Gap of an XYZ ferromagnet at its factorizing field on the honeycomb lattice with a site on every edge

Spins ½ sit on the honeycomb lattice with a site on every edge (each corner site has 3 neighbours; each edge site has 2 neighbours). H sums a term h over the bonds: P + (2/3)Q, where P projects on 3|↑↑⟩ − 4|↓↓⟩ and Q on the singlet. Bound the least nonzero level Δ in the limit of large tori.

All bounds are rounded outwards (lower ones down, upper ones up). The percentage width comes from the printed bounds.

In Pauli matrices, h = 5/12 − (61/150)XX′ + (11/150)YY′ + (1/12)ZZ′ − (7/100)(Z + Z′). The two uniform products of |↑⟩ ± (√3/2)|↓⟩ have zero energy, and overlap by 1/7 per site.

Upper bounds. Call one ground state's spin 0 and the orthogonal spin 1. Then h gives 01 the energy 61/75 and 11 the energy 1/25, with amplitude 11/75 for 01 ↔ 10 and −2√3/25 for 01 ↔ 11. Waves of a few flips become orthogonal to both ground states on large tori. One flip spread evenly over all sites costs 12/5 × 24/25 = 288/125. The normalized uniform waves of one flip on corner sites, one flip on edge sites and two on bonds have the matrix [[61/25,11√6/75,−6/25], [11√6/75,122/75,−2√6/25], [−6/25,−2√6/25,62/25]], whose lowest level gives Δ ≤ 1.49. The best one-flip Bloch wave found gives Δ ≤ 1.50. Bloch waves of all configurations within 1, 2 moves of one flip (11, 29 per cell, 0.04 s) give 1.49, 1.48, and 98.4% of the best one's weight is on single flips. Allowing up to 5 moves gains nothing in the first 3 digits.

Lower bounds come from H² ≥ γH. In H², products of disjoint bonds are ≥ 0, and adjacent ones obey {h,h′} ≥ −c(h + h′), with c set by the worse parity sector of three spins:
on ↓↑↑, ↑↓↑, ↑↑↓, ↓↓↓: h + h′ = [[52,−25,0,−36], [−25,50,−25,0], [0,−25,52,−36], [−36,0,−36,96]]/75, {h,h′} = [[1350,−1300,1921,−2628], [−1300,1250,−1300,1800], [1921,−1300,1350,−2628], [−2628,1800,−2628,4608]]/5625, c = 0.1464 ≤ 0.147
Also (2/3)h ≤ h² ≤ h. So each bond is left with γ = 2/3 − 3 × 0.147, and Δ ≥ 0.225.

Knabe's argument squares the star of bonds at each site, which counts each adjacent pair once and each h² twice. The star of 3 at corner sites has gap ≥ 0.741 (a root of 1875x² − 6250x + 3603) and the star of 2 at edge sites has gap ≥ 0.684 (a root of 75x² − 177x + 86). Then each bond is left with γ = 0.741 + 0.684 − 1, and Δ ≥ 17/40.

A semidefinite program instead splits H² − γH, sharing out its nearby products and each P and Q among clusters so that every cluster's operator is ≥ 0:
clusters added | shapes so far | unknown weights | Δ ≥ | seconds
three connected sites | 2 | 4 | 0.400 | 0.02
a site with its neighbours and all their mutual bonds | 3 | 7 | 0.621 | 0.04
all connected sets of 4 | 4 | 16 | 0.643 | 0.05
all connected sets of 5 | 7 | 42 | 0.657 | 0.1
Without the products of disjoint bonds, the last row would give 0.632.

So 0.657 ≤ Δ ≤ 1.48, a width of 56% of the upper bound.